Choosing N-representability conditions beyond P, Q and G: 5 electrons in 6 orbitals of Sc(CO)O

Sc(CO)O, linear at the metal. It lies along z. Bond lengths in Å: Sc–C 2.02; C–O3 1.15; Sc–O4 1.62. We keep 5 electrons in 6 localized ROHF/def2-SVP orbitals of the doublet, and freeze the other 38. Filled in the mean field: 1 = sp(C), 2 = πx(Sc–O4). Half filled: 3 = dxz(Sc) + px(C) − px(O3). Empty: 4 = πx*(C–Sc–O4), 5 = outer σ(Sc–C), 6 = outer πx(C–Sc–O4). Outer orbitals lie beyond the valence shells.

H = Σ h_pq E_pq + ½ Σ (pq|rs)(E_pq E_rs − δ_qr E_ps), where E_pq = a_p†a_q + b_p†b_q, and a and b annihilate up and down electrons. Our bounds are for this finite model, defined by these rounded integrals, with h_pq = h_qp, (pq|rs) = (qp|rs) = (rs|pq) and all others zero. Repulsion integrals under 8 were replaced by their mean field. All energies are in millihartree.
h11 = −2037, h22 = −1588, h33 = −1414, h44 = −1289, h55 = −915, h66 = −795, h15 = 162, h23 = 32, h24 = 13, h26 = 140, h34 = 11, h36 = 109, h46 = 62
(11|11) = 627, (11|22) = 179, (11|33) = 427, (11|44) = 344, (11|55) = 410, (11|66) = 259, (22|22) = 625, (22|33) = 178, (22|44) = 362, (22|55) = 214, (22|66) = 434, (33|33) = 375, (33|44) = 306, (33|55) = 313, (33|66) = 232, (44|44) = 468, (44|55) = 294, (44|66) = 321, (55|55) = 316, (55|66) = 246, (66|66) = 360
(13|13) = 65, (14|14) = 12, (15|15) = 71, (16|16) = 14, (24|24) = 72, (26|26) = 95, (34|34) = 59, (35|35) = 21, (36|36) = 31, (45|45) = 11, (46|46) = 59, (56|56) = 18
(11|15) = −115, (11|23) = −24, (11|24) = 34, (11|34) = 56, (11|36) = −72, (11|46) = −82, (22|23) = 34, (22|24) = −106, (22|26) = −140, (22|34) = −62, (22|46) = 120, (33|15) = −47, (33|23) = −18, (33|24) = 27, (33|34) = 44, (33|36) = −47, (33|46) = −58, (44|15) = −20, (44|23) = −14, (44|24) = 37, (44|26) = −39, (44|34) = −51, (44|36) = −12, (55|15) = −55, (55|23) = −12, (55|24) = 18, (55|34) = 17, (55|36) = −32, (55|46) = −36, (66|15) = −22, (66|23) = 15, (66|24) = −56, (66|26) = −85, (66|34) = −22, (66|36) = −17, (66|46) = 56
(13|14) = 18, (13|16) = −21, (13|45) = −20, (13|56) = 22, (14|16) = −12, (14|35) = −8, (15|34) = −33, (15|36) = 34, (15|46) = 23, (16|35) = 10, (16|56) = −9, (23|24) = −20, (23|26) = −14, (23|46) = 16, (24|26) = 63, (24|34) = −9, (24|36) = 10, (24|46) = −43, (26|34) = 11, (26|36) = 10, (26|46) = −49, (34|36) = −33, (34|46) = −29, (36|46) = 14

How cheaply can we bound the energy E of the lowest doublet to within 0.4? The variational 2-RDM (two-electron reduced density matrix) lower bound, or bootstrap, is a semidefinite program. Its unknowns are the one- and two-body moments (expectation values), and it minimizes ⟨H⟩ under conditions that the true state meets. The moments that it finds, the minimizer, need not be those of any state. They can be taken real, and averaged over spin rotations and the changes of orbitals' signs that leave H unchanged. For an open shell, averaging over rotations makes the program smaller but the bound weaker. We start with the sum rules ⟨N⟩ = 5, ⟨E_pq N⟩ = 5⟨E_pq⟩ and ⟨S²⟩ = ¾, and with ⟨O†O⟩ ≥ 0 for every O that removes two electrons (the P condition), adds two (Q) or moves one (G). At each step we try further conditions, going on to larger ones, up to a limit, if none gains much. We shortlist them by their results, and from that list keep the cheapest that meets the target, or else the cheapest that gains at least nine tenths as much as the best.

For orbital 1, say, α1 = a1†a1, β1 = b1†b1, α1′ = 1 − α1, n1 = E11, m1 = 2 − n1, S1 is its spin, and z1 and s1 project on zero and single occupation. A configuration lists the number of electrons in each orbital. The upper bound comes from a truncated configuration-interaction (CI) trial state, here CISD (up to two electrons moved from 221000), at −5575.141. Its main configurations, with their weights rounded down, are 221000 98.0%, 201101 0.53%, 201200 0.47%, 201002 0.30%, 021020 0.13%, 120110 0.11%. We build several such states with the help of full CI, which is affordable here, and pick one with a small error. Full CI also guides the search, by showing how much is left to gain. Numbers are computed in floating point unless they are called proved. Proved bounds are rounded outwards. Unproved energies and gains can be off by 1 in their last digit, as we round them so that they add up. Working uses the printed numbers, an expectation value given without working uses the unrounded moments, and a 0 may be a small number rounded.

Step 1. P, Q and G give −5578.420, which leaves a gap of 3.279. We show a few of the moments, rounded, in units of 10⁻⁵. We mostly pick ones that differ a lot from the trial state's, or that a test below depends on.
moment | meaning | trial state | minimizer
z1 | sp(C) empty | 209 | 381
m1m2 | holes in sp(C) times holes in πx(Sc–O4) | 0 | 1691
m1n4 | holes in sp(C) times electrons in πx*(C–Sc–O4) | 243 | 1408
m2n5 | holes in πx(Sc–O4) times electrons in outer σ(Sc–C) | 1 | 1276
S1·S5 | spin correlation of sp(C) and outer σ(Sc–C) | −121 | −164
E62² | a pair from πx(Sc–O4) to outer πx(C–Sc–O4) | −11019 | −12975
E51E63 | electrons from sp(C) to outer σ(Sc–C) and from orbital 3 to outer πx(C–Sc–O4) | −3421 | −5326
Against the trial state, the minimizer changes the terms of H that move no electrons by +4.17. Among the others, it saves most on moving a pair from πx(Sc–O4) to outer πx(C–Sc–O4) (−1.86), then two electrons from sp(C) and orbital 3 to outer σ(Sc–C) and outer πx(C–Sc–O4) (−1.62), then a pair from sp(C) to outer σ(Sc–C) (−0.92).

Erdahl's T1 condition is ⟨O†O + OO†⟩ ≥ 0 for any sum O of products of three annihilators. The three-body terms cancel. T2 is like T1, but for products of a creator followed by two annihilators. The negative eigenvalues of the whole T1 matrix, over spin orbitals, add up to −5340 in those units, with most weight on products of the orbitals 146 (12%), 225 (11%), 144 (8%) and 246 (8%). Those of T2 add up to −28646, led by 2†14 (9%), 4†25 (6%), 2†16 (5%) and 6†25 (4%).

To find the numbered tests, we scan thousands of simple inequalities at the minimizer, and pick a few that it breaks, favouring short ones with a large estimated gain. For contrast, we sometimes add one that it meets.

(1) W = 3 S1·S5 + S1·S2 vanishes unless sp(C) has an unpaired electron. If only orbital 5 has one too, W ≥ −9/4, and if only 2 has, W ≥ −¾. If both have, W is 1 in the quartet and −1 ± ½√7 in the doublets. So, rounding down, W ≥ −(19/8) s1.
⟨(19/8) s1 + 3 S1·S5 + S1·S2⟩ = (19/8)(148) + 3(−164) + (−27) = −167.5, which is impossible. The trial state gives 78. Mixing in 167.5/245.5 ≈ 68% of the trial state would repair it, so alone it can close at most that much of the gap.

(2) X = β1′ + α5 − α1′ takes integer values, so X(X − 1) ≥ 0.
⟨½X(X − 1)⟩ = ⟨α1′ − α1′β1′ − α1′α5 + β1′α5⟩ = 455 − 381 − 363 + 253 = −36, which is impossible. The trial state gives 12.2. So alone it can close at most 36/48.2 ≈ 75% of the gap.

Braces limit O to some orbitals. Three sets in braces give the orbitals for each of O's three factors. Doublet or quartet limits O to that spin. We can ask that a few orbitals have a positive reduced density matrix, with only the electron numbers and spins that the other orbitals can complete. Its higher moments are new unknowns, shared with any other condition on those orbitals.
A condition's cost is its number of Lagrange multipliers: one for an equation or inequality, and r(r + 1)/2 for each spin block with r rows, which makes 2034 for P, Q and G. Its least eigenvalue is that of its matrix at the current minimizer, in the moments' units, with a row for each distinct product of operators. Its gain is the rise in the bound when we add it and solve again. A density matrix has a row for each allowed state. Higher moments are chosen to make the least eigenvalue as large as possible, even where kept conditions share them.
To search for good orbitals for a type of condition, we estimate the gains of many choices, solve with up to three of the most promising, and list the best. Other candidates may just take the orbitals of a numbered test. In all we solve with 12 conditions, and list 8.
condition | cost | least eigenvalue | gain
(1) alone | 1 | – | 0.083
(2) alone | 1 | – | 0.099
(2) for every choice of orbitals | 30 | – | 0.099
T1 on {2,4,6} | 37 | −49 | 0.048
density matrix of {1,2,5} | 104 | −9.7 | 0.234
quartet T2 on {1,4,5,6} | 300 | −79 | 0.402
density matrices of {1,2,5}, {1,3,5} and {1,5,6} | 312 | −9.7 | 0.328
T1 on {3,5}{1,3,5}{1,4,5,6} | 328 | −192 | 0.716
We keep T1 on {3,5}{1,3,5}{1,4,5,6}, and the gap falls to 2.563.

Step 2. The unit is now 10⁻⁴.
moment | meaning | trial state | minimizer
m1m2 | holes in sp(C) times holes in πx(Sc–O4) | 0 | 147
m2n5 | holes in πx(Sc–O4) times electrons in outer σ(Sc–C) | 0 | 114
S3·S4 | spin correlation of orbital 3 and πx*(C–Sc–O4) | 0 | 14
S3·S6 | spin correlation of orbital 3 and outer πx(C–Sc–O4) | 0 | 11
E62² | a pair from πx(Sc–O4) to outer πx(C–Sc–O4) | −1102 | −1263

The negative eigenvalues of T1 add up to −353, led by 225 (14%), 234 (11%), 146 (9%) and 236 (8%). Those of T2 add up to −2132, led by 2†14 (8%), 4†25 (6%), 2†16 (6%) and 6†25 (4%).

(3) While orbital 3 holds one electron, the other orbitals have spin 0 or 1, to make ½ in all. Then S3·S = ½(S² + S3² − (S − S3)²) is ¾ or −¼. So S3·S ≤ ¾ s3.
⟨S3·S⟩ = ⟨¾ s3 + S1·S3 + S2·S3 + S3·S4 + S3·S5 + S3·S6⟩ = ¾(9948) + 0 + (−14) + 14 + 1 + 11 = 7473
⟨¾ s3 − S3·S⟩ = ¾(9948) − 7473 = −12, which is impossible. The trial state gives 0.1.

We solve with 11 conditions, and list 7.
condition | cost | least eigenvalue | gain
(3) alone | 1 | – | 0.060
(3) for every choice of orbitals | 6 | – | 0.060
T1 on {2,4}{2,6}{2,3,4} | 101 | −31 | 0.256
quartet T2 on {2,6}†{1,4,5,6}{2,4,5,6} | 210 | −8.5 | 0.051
T1 on {2,3,4,6} | 220 | −36 | 0.420
quartet T2 on {1,4,5,6} | 300 | −4.1 | 0.153
density matrices of {2,3,4}, {2,4,6} and {3,4,6} | 312 | −4.2 | 0.411
We keep T1 on {2,3,4,6}, and the gap falls to 2.143.

Step 3.
moment | meaning | trial state | minimizer
m1m2 | holes in sp(C) times holes in πx(Sc–O4) | 0 | 131
m1n4 | holes in sp(C) times electrons in πx*(C–Sc–O4) | 24 | 100
m2n5 | holes in πx(Sc–O4) times electrons in outer σ(Sc–C) | 0 | 112
E62² | a pair from πx(Sc–O4) to outer πx(C–Sc–O4) | −1102 | −1214
E51E63 | electrons from sp(C) to outer σ(Sc–C) and from orbital 3 to outer πx(C–Sc–O4) | −342 | −505

The negative eigenvalues of T1 add up to −210, led by 225 (23%), 146 (11%), 144 (9%) and 134 (7%). Those of T2 add up to −1482, led by 2†14 (9%), 4†25 (8%), 6†25 (6%) and 2†16 (6%).

T2′ extends T2 by letting each of its two squares add its own single annihilators, on any of the same orbitals, to O. Three-positivity is ⟨O†O⟩ ≥ 0 for every O with terms of degree one and three, with the three-body moments as new unknowns.
We solve with 29 conditions, and list 12. From a long list like this one we also drop some at random, but never the best of all.
condition | cost | least eigenvalue | gain
T1 on {1,4,6} | 37 | −1.1 | 0.001
T1 on {1}{4,6}{2,3,4,6} | 93 | −7.9 | 0.063
quartet T2 on {2,3,5,6}†{2,5,6}{4,5,6} | 300 | −11 | 0.083
density matrices of {2,3,4}, {2,4,6} and {3,4,6} | 312 | −0.44 | 0.091
T2′ on {4,5,6} | 606 | −3.5 | 0.029
T2′ on {2,3,4,6}†{1}{3,4,6} | 673 | −12 | 0.124
density matrix of {1,3,4,6} | 846 | −0.22 | 0.308
T1 on {1,3,4,5,6} | 875 | −8.3 | 0.373
three-positivity on {4,5,6} | 1094 | −2.4 | 0.044
T2 on {1,2,5,6}†{1,5}{2,4,6} | 1476 | −8.7 | 0.271
density matrices of {1,3,4,6} and {3,4,5,6} | 1692 | −0.26 | 0.487
all of T1 | 2695 | −26 | 0.836
We keep all of T1, and the gap falls to 1.307.

Step 4. The unit is now 10⁻⁵.
moment | meaning | trial state | minimizer
m1m2 | holes in sp(C) times holes in πx(Sc–O4) | 0 | 684
m1n4 | holes in sp(C) times electrons in πx*(C–Sc–O4) | 243 | 613
m2n5 | holes in πx(Sc–O4) times electrons in outer σ(Sc–C) | 1 | 455
E62² | a pair from πx(Sc–O4) to outer πx(C–Sc–O4) | −11019 | −11626
E51E63 | electrons from sp(C) to outer σ(Sc–C) and from orbital 3 to outer πx(C–Sc–O4) | −3421 | −4482
Against the trial state, the minimizer changes the terms of H that move no electrons by +1.74. Among the others, it saves most on moving two electrons from sp(C) and orbital 3 to outer σ(Sc–C) and outer πx(C–Sc–O4) (−0.82), then a pair from πx(Sc–O4) to outer πx(C–Sc–O4) (−0.58), then a pair from sp(C) to outer σ(Sc–C) (−0.55).

The negative eigenvalues of T2 add up to −3715, led by 4†26 (4%), 6†16 (4%), 2†24 (4%) and 5†15 (4%).

(4) The spin of outer πx(C–Sc–O4) can couple to sp(C) only while that holds one electron, and S1·S6 is −¾ in a singlet and ¼ in a triplet. So S1·S6 ≤ ¼ s1.
⟨¼ s1 − S1·S6⟩ = ¼(212) − 40 = 13, so it holds. The trial state gives 32.

We solve with 7 conditions, and list 5.
condition | cost | least eigenvalue | gain
(4) for every choice of orbitals | 30 | – | 0.000
three-positivity on {1,2,5} | 1094 | −16 | 0.022
density matrices of {1,3,4,6} and {1,4,5,6} | 1692 | −1.7 | 0.313
density matrices of {1,3,4,6} and {3,4,5,6} | 1692 | −1.4 | 0.206
quartet T2 | 4095 | −69 | 0.373
We keep quartet T2, and the gap falls to 0.934.

Step 5. The unit is now 10⁻⁴.
moment | meaning | trial state | minimizer
m1m2 | holes in sp(C) times holes in πx(Sc–O4) | 0 | 61
m1n4 | holes in sp(C) times electrons in πx*(C–Sc–O4) | 24 | 59
m2n5 | holes in πx(Sc–O4) times electrons in outer σ(Sc–C) | 0 | 41
E62² | a pair from πx(Sc–O4) to outer πx(C–Sc–O4) | −1102 | −1151
E51E63 | electrons from sp(C) to outer σ(Sc–C) and from orbital 3 to outer πx(C–Sc–O4) | −342 | −439

The negative eigenvalues of T2 add up to −111, led by 2†22 (6%), 5†15 (6%), 4†26 (5%) and 2†24 (4%).

We solve with 7 conditions, and list 4.
condition | cost | least eigenvalue | gain
three-positivity on {2,4,6} | 1094 | −1.2 | 0.019
three-positivity on {2,3,4,6} | 5732 | −4.0 | 0.142
T2′ on {2,3,4,5,6} | 10455 | −9.0 | 0.243
T2′ on {1,2,3,4,5,6}†{1,2,4,5}{2,4,5,6} | 13155 | −7.0 | 0.126
We keep T2′ on {2,3,4,5,6}, and the gap falls to 0.691.

Step 6.
moment | meaning | trial state | minimizer
m2 | holes in πx(Sc–O4) | 292 | 309
m1m2 | holes in sp(C) times holes in πx(Sc–O4) | 0 | 22
m2n5 | holes in πx(Sc–O4) times electrons in outer σ(Sc–C) | 0 | 18
E62² | a pair from πx(Sc–O4) to outer πx(C–Sc–O4) | −1102 | −1133
E51E63 | electrons from sp(C) to outer σ(Sc–C) and from orbital 3 to outer πx(C–Sc–O4) | −342 | −422

The negative eigenvalues of T2 add up to −36, led by 5†15 (9%), 6†16 (6%), 6†33 (5%) and 4†33 (5%).

We solve with 5 conditions, and list 4.
condition | cost | least eigenvalue | gain
three-positivity on {1,4,5,6} | 5732 | −0.12 | 0.000
three-positivity on {2,3,4,6} | 5732 | −0.34 | 0.013
three-positivity on {1,3,4,5,6} | 21330 | −2.4 | 0.339
T2′ on {2,3,4,5,6}†{1,2,3,4,5,6}{1,2,3,4,5,6} | 21378 | −8.1 | 0.388
The last addition has cut the gain of three-positivity on {2,3,4,6} from 0.142 to 0.013. We keep three-positivity on {1,3,4,5,6}, and the gap falls to 0.352.

These six additions cost 39123, and meet the target. Leaving out each addition in turn would lose 0.000, 0.000, 0.011, 0.002, 0.045 and 0.339. So T2′ on {2,3,4,5,6}, the costliest that the target can spare, could now be dropped, which would save 10455 and leave a gap of 0.397. For comparison, P, Q and G would leave 1.307 with all of T1 at a cost of 2695, or 0.281 with all of T2′ at a cost of 30201.

For the member of the multiplet with Sz = S, which S₊ annihilates, instead of the average over rotations, P, Q and G alone would cost 5772 and leave an energy gap of 1.314.

For the conditions that we kept, the Lagrange multipliers write H as a constant plus terms with nonnegative expectation values (a sum-of-squares certificate, too long to print). Rounding them and the trial state, checking in exact arithmetic and rounding the result outwards proves −5575.493 ≤ E ≤ −5575.140.
Evaluating the certificate in the trial state shows where the remaining gap is, rounded so as to add up: 0.048 in P, 0.001 in Q, 0.014 in G, 0.034 in all of T1, 0.005 in quartet T2, 0.075 in T2′ on {2,3,4,5,6} and 0.175 in three-positivity on {1,3,4,5,6}. The other conditions have under 0.001 each. Full CI gives −5575.367, so 0.226 of the gap is the trial state's own error.